Weighted Anderson clusters for a spin-½ Heisenberg strip with four sites, one triangle and one pentagon per cell

Each cell n ∈ ℤ has spins aₙ, bₙ, cₙ and dₙ of length ½ (ħ = 1), and

H = Σₙ [aₙ·bₙ + bₙ·cₙ + 0.5 (aₙ·cₙ + cₙ·aₙ₊₁) + bₙ·dₙ + dₙ·bₙ₊₁].

Bound the ground-state energy per cell, e, by sharing each coupling among its copies in a finite cluster, equally and then optimally.

Gaps come from the printed, rounded bounds.

If the translates of K add up to H, then e is at least K's lowest level. All bounds are verified and rounded outwards. On the consecutive sites c₁, d₁, a₂, b₂, c₂, d₂ (written c₁…d₂), equal shares give

K = a₂·b₂ + b₂·c₂ + (1/2) (a₂·c₂ + c₁·a₂) + b₂·d₂ + d₁·b₂.

The sectors of K begin at −1.466 for total spin 0 (5 multiplets), −1.706 for 1 (9), −1.266 for 2 (5) and 1.25 for 3 (1). So e ≥ −1.706.

On b₁…d₂, equal shares give

K = a₂·b₂ + (1/2) (b₁·c₁ + b₂·c₂ + a₂·c₂ + b₁·d₁ + b₂·d₂ + c₁·a₂) + d₁·b₂.

The sectors of K begin at −1.699 for total spin ½ (14 multiplets), −1.488 for 3/2 (14), −0.758 for 5/2 (6) and 1.25 for 7/2 (1). So e ≥ −1.699.

The lowest multiplet has ⟨b₁·c₁⟩ = −0.56 and ⟨b₂·c₂⟩ = 0.04; ⟨b₁·d₁⟩ = −0.21 and ⟨b₂·d₂⟩ = −0.33. To first order, moving part of a positive coupling to a copy with a higher mean raises the level, though the joint optimum need not follow this for every copy. Optimizing and rounding gives

K = a₂·b₂ + 0.25 b₁·c₁ + 0.75 b₂·c₂ + 0.5 a₂·c₂ + 0.25 b₁·d₁ + 0.75 b₂·d₂ + d₁·b₂ + 0.5 c₁·a₂.

The sectors of K begin at −1.6494 for total spin ½, −1.520 for 3/2, −0.986 for 5/2 and 1.25 for 7/2. So e ≥ −1.650. This cluster's −1.648 in the table below uses the shares before rounding.

Matrix-product states of bond dimension χ give e ≤ −1.297 (χ = 2), −1.410 (χ = 4), −1.445 (χ = 8), −1.462 (χ = 16), −1.467 (χ = 32) and −1.469 (χ = 48). For 12 of the 32 clusters tried, picked by their results, the table has the lower bound with equal shares, that level's total spin, and the bound with optimized shares. A gap is the distance to −1.469 as a fraction of |e| ≈ 1.469.

cluster | spins | states | equal shares | total spin | gap | optimized | gap | time
c₁…d₂ | 6 | 64 | −1.706 | 1 | 16% | −1.706 | 16% | 0.01 s
b₁…d₂ | 7 | 128 | −1.699 | ½ | 16% | −1.648 | 12% | 0.03 s
a₁…d₂ | 8 | 256 | −1.741 | 1 | 19% | −1.602 | 9.1% | 0.07 s
a₁…a₃ | 9 | 512 | −1.714 | ½ | 17% | −1.591 | 8.3% | 0.1 s
b₁…b₃ | 9 | 512 | −1.831 | ½ | 25% | −1.558 | 6.1% | 0.06 s
c₁…c₃ | 9 | 512 | −1.714 | ½ | 17% | −1.591 | 8.3% | 0.1 s
d₁…d₃ | 9 | 512 | −1.653 | 3/2 | 13% | −1.559 | 6.1% | 0.1 s
a₁…b₃ | 10 | 1024 | −1.650 | 0 | 12% | −1.552 | 5.7% | 0.1 s
b₁…d₃ | 11 | 2048 | −1.588 | 3/2 | 8.1% | −1.533 | 4.4% | 0.2 s
a₁…d₃ | 12 | 4096 | −1.651 | 1 | 12% | −1.522 | 3.6% | 0.6 s
b₁…b₄ | 13 | 8192 | −1.684 | ½ | 15% | −1.516 | 3.2% | 0.6 s
a₁…b₄ | 14 | 16384 | −1.606 | 0 | 9.3% | −1.512 | 2.9% | 2 s

So −1.512 ≤ e ≤ −1.469. The lower bound comes from the row a₁…b₄, by a separate certificate that is not printed. Optimized, b₁…b₃ already beats the −1.588 of eleven spins with equal shares. The cluster a₁…a₃, which cuts d₀·b₁, c₀·a₁ on the left and a₃·b₃, a₃·c₃, d₂·b₃ on the right, leaves an optimized gap of 0.122, which is 1.4 times the 0.089 of b₁…b₃, which cuts a₁·b₁, a₁·c₁, d₀·b₁ on the left and b₃·c₃, a₃·c₃, b₃·d₃ on the right. On b₁…d₃ optimizing gains 0.055. With the rest kept equal, reweighting aₙ·bₙ, bₙ·cₙ, bₙ·dₙ and dₙ·bₙ₊₁ alone recovers 73% of the unrounded gain; aₙ·cₙ and cₙ·aₙ₊₁ alone, 9% (separate gains need not add up).

On a₁…b₄, the rounded shares below, listed from left to right, prove e ≥ −1.513. This cluster's −1.512 in the table above uses the shares before rounding. At the optimum, some state of the lowest level gives all copies of a term one mean. The means are uncertified.

term | copies' means at equal shares | new shares | common mean at the optimum | trial state
aₙ·bₙ | −0.45, −0.03, 0.04, −0.17 | 0.04, 0.43, 0.48, 0.05 | −0.180 | −0.200
bₙ·cₙ | −0.17, −0.35, −0.31 | 0.14, 0.53, 0.33 | −0.189 | −0.176
aₙ·cₙ | −0.01, −0.15, −0.27 | 0.06, 0.24, 0.2 | −0.194 | −0.172
bₙ·dₙ | −0.43, −0.27, −0.16 | 0.14, 0.55, 0.31 | −0.381 | −0.395
dₙ·bₙ₊₁ | −0.41, −0.55, −0.67 | 0.43, 0.49, 0.08 | −0.415 | −0.362
cₙ·aₙ₊₁ | −0.66, −0.51, −0.46 | 0.16, 0.26, 0.08 | −0.498 | −0.502

Periodic rings have the uncertified energies per cell −1.5357 for 2 cells (below [−1.512, −1.469]), −1.4633 for 3 (above) and −1.4499 for 4 (above).

With coupling J on aₙ·cₙ and cₙ·aₙ₊₁, the cluster b₁…d₂ has these rounded best shares. The upper bounds use χ ≤ 16.

J | equal-share bound | shares of bₙ·cₙ | bₙ·dₙ | e ≥ | e ≤
0.25 | −1.541 | 0.25, 0.75 | 0.25, 0.75 | −1.468 | −1.354
0.75 | −1.932 | 0.25, 0.75 | 0.25, 0.75 | −1.880 | −1.649
1 | −2.172 | 0.2, 0.8 | 0.3, 0.7 | −2.113 | −1.851
1.5 | −2.661 | 0.1, 0.9 | 0.3, 0.7 | −2.594 | −2.271